Bounds on LiHe₂H⁶⁺ (line, R = 1.25 bohr) carried over from other molecules

Two electrons move in the continuum around fixed nuclei: He(1), Li, H and He(2) lie on a line in that order, with spacing R, where R = 1.25. In atomic units Ĥ = h₁ + h₂ + 1/r₁₂, with h = −∇²/2 − 2/r_He(1) − 3/r_Li − 1/r_H − 2/r_He(2). Energies omit the nuclear repulsion, 2/1.25 + 3/1.25 + 6/1.25 + 2/2.5 + 6/2.5 + 4/3.75 ≈ 13.067. The point group is C∞v, of whose rotations about the z axis only multiples of 45° are used to sort the states. How well do certified results for other charges and sizes bound the energy E of its lowest singlet and triplet, with no new integral?

Bounds are rounded outwards (lower ones down, upper ones up), with L/κ and its weighted sum rounded down and the cost of missing charge up. Percentages come from the printed numbers.

Let another molecule have the certified lower bound L, and fit on some of these centres when enlarged κ times. Scaling gives κT − ΣZ/r + 1/r₁₂ ≥ L/κ with its charges Z, where T is the kinetic energy. From a library of solved molecules of comparable charge and size, a linear program picks some, with weights w that use no more repulsion than Ĥ has (Σw ≤ 1), and leave a share t = 1 − Σwκ ≥ 0 of T. If charges totalling z are missing once w is rounded down, they and tT are bounded like a hydrogenic atom, which costs z²/t for singlets and 5z²/(8t) for triplets. Then E is at least Σ wL/κ less that cost. Each row names a molecule, its charges and the centres that it is put on, and κ is the first two centres' distance here over that in the molecule (rounded up if irrational).

singlets of diatomics | L | κ | Z at He(1) | Z at Li | Z at H | Z at He(2) | L/κ | w
Li₂⁴⁺ (3, 3) on He(1), Li | −11.539 | 1.25/2 = 0.625 | 3 | 3 | 0 | 0 | −18.463 | 0.064
Li₂⁴⁺ (3, 3) on He(1), H | −10.670 | 2.5/3 = 5/6 | 3 | 0 | 3 | 0 | −12.804 | 0.096
Be₂⁶⁺ (4, 4) on He(1), H | −18.805 | 2.5/2.5 = 1 | 4 | 0 | 4 | 0 | −18.805 | 0.177
Be₂⁶⁺ (4, 4) on Li, He(2) | −18.805 | 2.5/2.5 = 1 | 0 | 4 | 0 | 4 | −18.805 | 0.5
B₂⁸⁺ (5, 5) on He(1), Li | −34.558 | 1.25/1 = 1.25 | 5 | 5 | 0 | 0 | −27.647 | 0.161
weighted sum |  | 0.99825 | 1.993 | 2.997 | 0.996 | 2 | −19.5930 | 0.998

With z = 0.007 + 0.003 + 0.004 and t = 0.00175, E ≥ −19.5930 − 0.1120 = −19.7050.

singlets of up to three centres | L | κ | Z at He(1) | Z at Li | Z at H | Z at He(2) | L/κ | w
Li₂He⁶⁺ (2, 3, 3) on He(1), Li, He(2) | −14.513 | 1.25/1 = 1.25 | 2 | 3 | 0 | 3 | −11.611 | 9/17
He₂H³⁺ (2, 1, 2) on Li, H, He(2) | −5.416 | 1.25/2.5 = 0.5 | 0 | 2 | 1 | 2 | −10.832 | 1/17
He₂H³⁺ (2, 2, 1) on He(1), Li, H | −5.838 | 1.25/2.5 = 0.5 | 2 | 2 | 1 | 0 | −11.676 | 8/51
Li₂H⁵⁺ (3, 1, 3) on Li, H, He(2) | −11.260 | 1.25/2 = 0.625 | 0 | 3 | 1 | 3 | −18.016 | 2/51
BeLiHe⁷⁺ (4, 2, 3) on Li, H, He(2) | −18.381 | 1.25/1.5 = 5/6 | 0 | 4 | 2 | 3 | −22.058 | 1/17
Be₃¹⁰⁺ (4, 4, 4) on He(1), Li, H | −27.140 | 1.25/1.25 = 1 | 4 | 4 | 4 | 0 | −27.140 | 8/51
weighted sum |  | 1 | 2 | 3 | 1 | 2 | −14.8770 | 1

No charge is missing, so E ≥ −14.8770.

singlets of up to four centres | L | κ | Z at He(1) | Z at Li | Z at H | Z at He(2) | L/κ | w
BeHe₂⁶⁺ (2, 4, 2) on He(1), Li, He(2) | −19.751 | 1.25/1 = 1.25 | 2 | 4 | 0 | 2 | −15.801 | 0.2
LiHeH₂⁵⁺ (2, 1, 3, 1) on He(2), H, Li, He(1) | −12.121 | 1.25/1.25 = 1 | 1 | 3 | 1 | 2 | −12.121 | 0.2
He₃H⁵⁺ (2, 2, 1, 2) on He(1), Li, H, He(2) | −6.536 | 1.25/2.5 = 0.5 | 2 | 2 | 1 | 2 | −13.072 | 0.2
LiHeH₂⁵⁺ (2, 3, 1, 1) on He(1), Li, H, He(2) | −12.992 | 1.25/1.25 = 1 | 2 | 3 | 1 | 1 | −12.992 | 0.2
Li₃He⁹⁺ (3, 3, 2, 3) on He(1), Li, H, He(2) | −20.926 | 1.25/1 = 1.25 | 3 | 3 | 2 | 3 | −16.741 | 0.2
weighted sum |  | 1 | 2 | 3 | 1 | 2 | −14.1454 | 1

No charge is missing, so E ≥ −14.1454. From above, the library's best singlet trial function for this shape, that of LiHeH₂⁵⁺ (2, 3, 1, 1) on He(1), Li, H, He(2), with κ = 1, has T ≤ 7.189, 1/r₁₂ ≤ 1.510 and Σ1/r ≥ 1.842 at He(1), 5.226 at Li, 1.545 at H and 0.781 at He(2), so E ≤ 7.189 + (1.510 − 2·1.842 − 3·5.226 − 1.545 − 2·0.781) ≤ −13.770.

triplets of diatomics | L | κ | Z at He(1) | Z at Li | Z at H | Z at He(2) | L/κ | w
Be₂⁶⁺ (4, 4) on He(1), H | −18.805 | 2.5/2.5 = 1 | 4 | 0 | 4 | 0 | −18.805 | 0.25
Be₂⁶⁺ (4, 4) on Li, He(2) | −18.805 | 2.5/2.5 = 1 | 0 | 4 | 0 | 4 | −18.805 | 0.5
B₂⁸⁺ (5, 5) on He(1), Li | −34.001 | 1.25/1 = 1.25 | 5 | 5 | 0 | 0 | −27.201 | 0.2
weighted sum |  | 1 | 2 | 3 | 1 | 2 | −19.5440 | 0.95

No charge is missing, so E ≥ −19.5440.

triplets of up to three centres | L | κ | Z at He(1) | Z at Li | Z at H | Z at He(2) | L/κ | w
Li₂He⁶⁺ (2, 3, 3) on He(1), Li, He(2) | −14.277 | 1.25/1 = 1.25 | 2 | 3 | 0 | 3 | −11.422 | 5/9
LiHe₂⁵⁺ (2, 3, 2) on He(1), Li, H | −10.056 | 1.25/2 = 0.625 | 2 | 3 | 2 | 0 | −16.090 | 1/9
Li₂H⁵⁺ (3, 1, 3) on Li, H, He(2) | −11.260 | 1.25/2 = 0.625 | 0 | 3 | 1 | 3 | −18.016 | 1/9
Be₃¹⁰⁺ (4, 4, 4) on He(1), Li, H | −26.610 | 1.25/1.25 = 1 | 4 | 4 | 4 | 0 | −26.610 | 1/6
weighted sum |  | 1 | 2 | 3 | 1 | 2 | −14.5702 | 17/18

No charge is missing, so E ≥ −14.5702.

triplets of up to four centres | L | κ | Z at He(1) | Z at Li | Z at H | Z at He(2) | L/κ | w
BeHe₂⁶⁺ (2, 4, 2) on He(1), Li, He(2) | −16.158 | 1.25/1 = 1.25 | 2 | 4 | 0 | 2 | −12.927 | 0.125
LiH₃⁴⁺ (1, 3, 1, 1) on He(1), Li, H, He(2) | −8.716 | 1.25/1.5 = 5/6 | 1 | 3 | 1 | 1 | −10.460 | 0.375
He₃H⁵⁺ (2, 2, 1, 2) on He(1), Li, H, He(2) | −6.503 | 1.25/2.5 = 0.5 | 2 | 2 | 1 | 2 | −13.006 | 0.125
Li₃H⁸⁺ (3, 3, 1, 3) on He(1), Li, H, He(2) | −17.992 | 1.25/1 = 1.25 | 3 | 3 | 1 | 3 | −14.394 | 0.25
Li₃He⁹⁺ (3, 3, 2, 3) on He(1), Li, H, He(2) | −20.178 | 1.25/1 = 1.25 | 3 | 3 | 2 | 3 | −16.143 | 0.125
weighted sum |  | 1 | 2 | 3 | 1 | 2 | −12.7805 | 1

No charge is missing, so E ≥ −12.7805. From above, the library's best triplet trial function for this shape, that of LiHeH₂⁵⁺ (2, 3, 1, 1) on He(1), Li, H, He(2), with κ = 1, has T ≤ 7.210, 1/r₁₂ ≤ 0.762 and Σ1/r ≥ 2.874 at He(1), 3.852 at Li, 1.326 at H and 0.704 at He(2), so E ≤ 7.210 + (0.762 − 2·2.874 − 3·3.852 − 1.326 − 2·0.704) ≤ −12.066.

Solving this system directly shows the losses. In brackets is each bound's distance from the direct upper bound, relative to the ionization energy (the ion's ground energy, from a separate trial function, less this level's upper bound: −7.728 + 13.777 = 6.049 for ¹Σ⁺, −7.728 + 12.164 = 4.436 for ³Σ⁺):

spin | direct enclosure | direct, without electron repulsion | carried lower bounds | carried upper bound
singlet | [−13.7777828, −13.7777123] | −15.468 (28%) | −19.7050 (98%), −14.8770 (18%), −14.1454 (6.1%) | −13.770 (0.13%)
triplet | [−12.16743, −12.16402] | −12.894 (16%) | −19.5440 (166%), −14.5702 (54%), −12.7805 (14%) | −12.066 (2.2%)

The carried bounds alone put the triplet at least 0.9895 above the singlet.